Two-mode Rabi model with a Stark term: lowest level of a sector

A doublet (σz = ±1, σ₊ = σ₋† = |↑⟩⟨↓|) couples to untruncated oscillators a and b. In units of a's quantum,
H = a†a + 1.5b†b + σz + 0.5σz a†a + 0.25(ab + a†b†)(σ₊ + σ₋).
Enclose the lowest energy E among the states that H connects to |0,0,↑⟩ (no quanta in a, none in b).

Bounds, which may include a small safety margin, are rounded outwards (lower ones down, upper ones up). Gaps, misses and percentage errors come from the printed numbers.

abσ₋ annihilates |0,0,↑⟩, and a†b†σ₋ and a†b†σ₊ alternately generate |0,0,↑⟩, |1,1,↓⟩, |2,2,↑⟩, |3,3,↓⟩, |4,4,↑⟩, …. In this chain d(n) = ⟨n|H|n⟩ and β(n) = ⟨n−1|H|n⟩², counting sites from 0.
|2j,2j,↑⟩: d(2j) = 2j + 1.5(2j) + 1 + 0.5(2j) = 6j + 1, β(2j) = 0.0625(2j)².
|2j+1,2j+1,↓⟩: d(2j+1) = (2j+1) + 1.5(2j+1) − 1 − 0.5(2j+1) = 4j + 1, β(2j+1) = 0.0625(2j+1)².
Thus d = 1, 1, 7, 5, 13, 9, 19, 13, … and β = 0, 0.0625, 0.25, 0.5625, 1, 1.5625, 2.25, 3.0625, ….

For any weight q > 0, a link can lower the energy by at most qψ(n)² + (β/q)ψ(n−1)², by a completed square. So H ≥ diag R, with R(n) = d(n) − q(n) − β(n+1)/q(n+1) and q(0) = 0. The weights q(2j) = 2.5(2j) and q(2j+1) = 0.25(2j+1) give
R(2j) = 6j + 1 − 2.5(2j) − 0.25(2j+1) = 0.5j + 0.75,
R(2j+1) = 4j + 1 − 0.25(2j+1) − 0.025(2j+2) = 3.45j + 0.7.
So R = 0.75, 0.7, 1.25, 4.15, 1.75, … and E ≥ R(1) = 0.7.

Now keep sites 0 to 3 exact. For the tail, q(2j) = 1.25(2j) and q(2j+1) = 1.25(2j+1) give
R(2j) = 6j + 1 − 1.25(2j) − 0.05(2j+1) = 3.4j + 0.95,
R(2j+1) = 4j + 1 − 1.25(2j+1) − 0.05(2j+2) = 1.4j − 0.35.
Beyond site 3, R(n) ≥ R(5) = 2.45 ≥ x = 0.7287, so there the pivots of H − x, eliminated inwards by p(n) = d(n) − x − β(n+1)/p(n+1), are at least q(n). From q(4) = 5, rounding down:
p(3): 4.2713 − 1/5 → 4.0713
p(2): 6.2713 − 0.5625/4.0713 → 6.1331
p(1): 0.2713 − 0.25/6.1331 → 0.2305
p(0): 0.2713 − 0.0625/0.2305 → 0.0001
All are positive, so E ≥ 0.7287. The state ψ = (46, −50, 4, −1) has Σψ² = 4633 and Σdψ² = 2116 + 2500 + 112 + 5 = 4733, and the links subtract 2(2300√0.0625 + 200√0.25 + 4√0.5625) ≥ 1356, so ⟨H⟩ ≤ (4733 − 1356)/4633 ≤ 0.729.

The coupling lowers the level by S = d(0) − E ≈ 0.271. Each row is a separate certificate, whose pivots keep more digits than the worked ones.
last site kept | lower (pivots) | upper (chain cut there) | gap/S | time
1 | 0.695 | 0.751 | 0.21 | 2 ms
2 | 0.72874 | 0.72928 | 0.0020 | 2 ms
3 | 0.728789 | 0.728813 | 8.9e-5 | 2 ms
4 | 0.72880296 | 0.72880317 | 7.7e-7 | 3 ms
5 | 0.7288030125 | 0.7288030182 | 2.1e-8 | 3 ms

The bound 0.7 misses by 11% of S, of which 88% is ⟨R⟩ − R(1) and 12% the dropped squares. Uncertified, ⟨a†a⟩ ≈ 0.546, ⟨b†b⟩ ≈ 0.546 and ⟨σz⟩ ≈ −0.077.

Site 0 has the same d as a neighbour, so nondegenerate perturbation theory about it doesn't exist. Without the even links (rotating-wave approximation) the lowest level is in the pair |0,0,↑⟩, |1,1,↓⟩, at 1 − √(0² + 0.0625) ≈ 0.7500, which is too high by 7.8% of S.

With the couplings scaled by λ, new round weights, and the miss and S taken from each row's upper bound:
λ | bound from the least R | E | its miss/S
0.25 | 0.93125 | [0.93619, 0.93620] | 7.8%
0.5 | 0.86250 | [0.86976, 0.86977] | 5.6%
1.5 | 0.5125 | [0.5762, 0.5763] | 15%
2 | 0.3500 | [0.4107, 0.4108] | 10%
3 | −0.250 | [0.029, 0.030] | 29%